Temple's inequality for a quadratic-plus-quartic potential in three dimensions

(a) A particle in three dimensions has H = −∇² + V with V = r⁴/5 + 4r² (ħ²/2m = 1). E₀ is its lowest energy with angular momentum ℓ = 3. Enclose E₀ from the mean and variance of H in simple states, with a proved bound on the next level.
(b) As in (a), with V = r⁴/2 + 4r².
(c) As in (a), with V = r⁴ + 4r².

Bounds are rounded outwards (lower ones down, upper ones up), ρ is rounded down, and energy variances are rounded up. Gaps and percentages come from the rounded numbers as printed.

(a) Writing ψ = r³Yf(r), with Y a spherical harmonic, makes f a radial function in 9 dimensions, with ∇²f = f″ + 8f′/r and weight r⁸.

Let E₁ be the next level in this sector. The harmonic potential V₀ = 49r²/9 has levels eₙ = (7/3)(4n + 9). Since
  V − V₀ + 21/8 = r⁴/5 − 13r²/9 + 21/8 = (1/5)(r² − 65/18)² + 11/648 ≥ 0
min–max gives E₁ ≥ 91/3 − 21/8 = 665/24.

If E₁ ≥ ρ, then (H − E₀)(H − ρ) ≥ 0, so a state of mean energy η < ρ and variance σ² gives Temple's bounds η − σ²/(ρ − η) ≤ E₀ ≤ η. Take ρ = 55/2.

For f = φ = e^(−9r²/8), (H − 81/4)f = (r⁴/5 − 17r²/16)φ. Averaging over the normalized φ², ⟨rⁿ⁺²⟩/⟨rⁿ⟩ = 2(n + 9)/9, so ⟨r²⟩ = 2, ⟨r⁴⟩ = 44/9, ⟨r⁶⟩ = 1144/81 and ⟨r⁸⟩ = 11440/243. Then
  (f, (H − 81/4)f) = ⟨r⁴/5 − 17r²/16⟩ = 44/45 − 17/8 = −413/360
  ‖(H − 81/4)f‖² = ⟨r⁸/25 − 17r⁶/40 + 289r⁴/256⟩ = 2288/1215 − 2431/405 + 3179/576 = 21769/15552
so η = 81/4 − 413/360 = 6877/360 and σ² = 21769/15552 − (413/360)² < 0.0837. Thus E₀ ≥ 6877/360 − 0.0837/(55/2 − 6877/360) > 19.0928.

So 19.0928 ≤ E₀ ≤ 19.1028, a gap of 0.052% of the height above the bottom of the well. Numerically (uncertified) E₀ ≈ 19.09796. On the same scale the lower bound misses it by 0.027%, and the upper by 0.025%. By Eckart's inequality this state has a squared overlap of at least (ρ − η)/(ρ − E₀) ≥ (3023/360)/(55/2 − 19.0928) ≥ 0.9988 with the true one.

(b) The harmonic potential V₀ = 25r²/4 has levels eₙ = (5/2)(4n + 9). Since
  V − V₀ + 21/8 = r⁴/2 − 9r²/4 + 21/8 = (1/2)(r² − 9/4)² + 3/32 ≥ 0
min–max gives E₁ ≥ 65/2 − 21/8 = 239/8.

Take ρ = 239/8.

For f = φ = e^(−5r²/4), (H − 45/2)f = (r⁴/2 − 9r²/4)φ. Averaging over the normalized φ², ⟨rⁿ⁺²⟩/⟨rⁿ⟩ = (n + 9)/5, so ⟨r²⟩ = 9/5, ⟨r⁴⟩ = 99/25, ⟨r⁶⟩ = 1287/125 and ⟨r⁸⟩ = 3861/125. Then
  (f, (H − 45/2)f) = ⟨r⁴/2 − 9r²/4⟩ = 99/50 − 81/20 = −207/100
  ‖(H − 45/2)f‖² = ⟨r⁸/4 − 9r⁶/4 + 81r⁴/16⟩ = 3861/500 − 11583/500 + 8019/400 = 9207/2000
so η = 45/2 − 207/100 = 2043/100 and σ² = 9207/2000 − (207/100)² = 1593/5000. Thus E₀ ≥ 2043/100 − (1593/5000)/(239/8 − 2043/100) > 20.396.

So 20.396 ≤ E₀ ≤ 20.430, a gap of 0.17% of the height above the bottom of the well. Numerically (uncertified) E₀ ≈ 20.4155. On the same scale the lower bound misses it by 0.096%, and the upper by 0.071%. By Eckart's inequality this state has a squared overlap of at least (ρ − η)/(ρ − E₀) ≥ (1889/200)/(239/8 − 20.396) ≥ 0.9964 with the true one.

(c) The harmonic potential V₀ = 9r² has levels eₙ = 3(4n + 9). Since
  V − V₀ + 25/4 = r⁴ − 5r² + 25/4 = (r² − 5/2)² ≥ 0
min–max gives E₁ ≥ 39 − 25/4 = 131/4.

Take ρ = 131/4.

For f = φ = e^(−11r²/8), (H − 99/4)f = (r⁴ − 57r²/16)φ. Averaging over the normalized φ², ⟨rⁿ⁺²⟩/⟨rⁿ⟩ = 2(n + 9)/11, so ⟨r²⟩ = 18/11, ⟨r⁴⟩ = 36/11, ⟨r⁶⟩ = 936/121 and ⟨r⁸⟩ = 28080/1331. Then
  (f, (H − 99/4)f) = ⟨r⁴ − 57r²/16⟩ = 36/11 − 513/88 = −225/88
  ‖(H − 99/4)f‖² = ⟨r⁸ − 57r⁶/8 + 3249r⁴/256⟩ = 28080/1331 − 6669/121 + 29241/704 = 640305/85184
so η = 99/4 − 225/88 = 1953/88 and σ² = 640305/85184 − (225/88)² < 0.98. Thus E₀ ≥ 1953/88 − 0.98/(131/4 − 1953/88) > 22.100.

So 22.100 ≤ E₀ ≤ 22.194, a gap of 0.42% of the height above the bottom of the well. Numerically (uncertified) E₀ ≈ 22.1548. On the same scale the lower bound misses it by 0.25%, and the upper by 0.18%. By Eckart's inequality this state has a squared overlap of at least (ρ − η)/(ρ − E₀) ≥ (929/88)/(131/4 − 22.1) ≥ 0.9912 with the true one.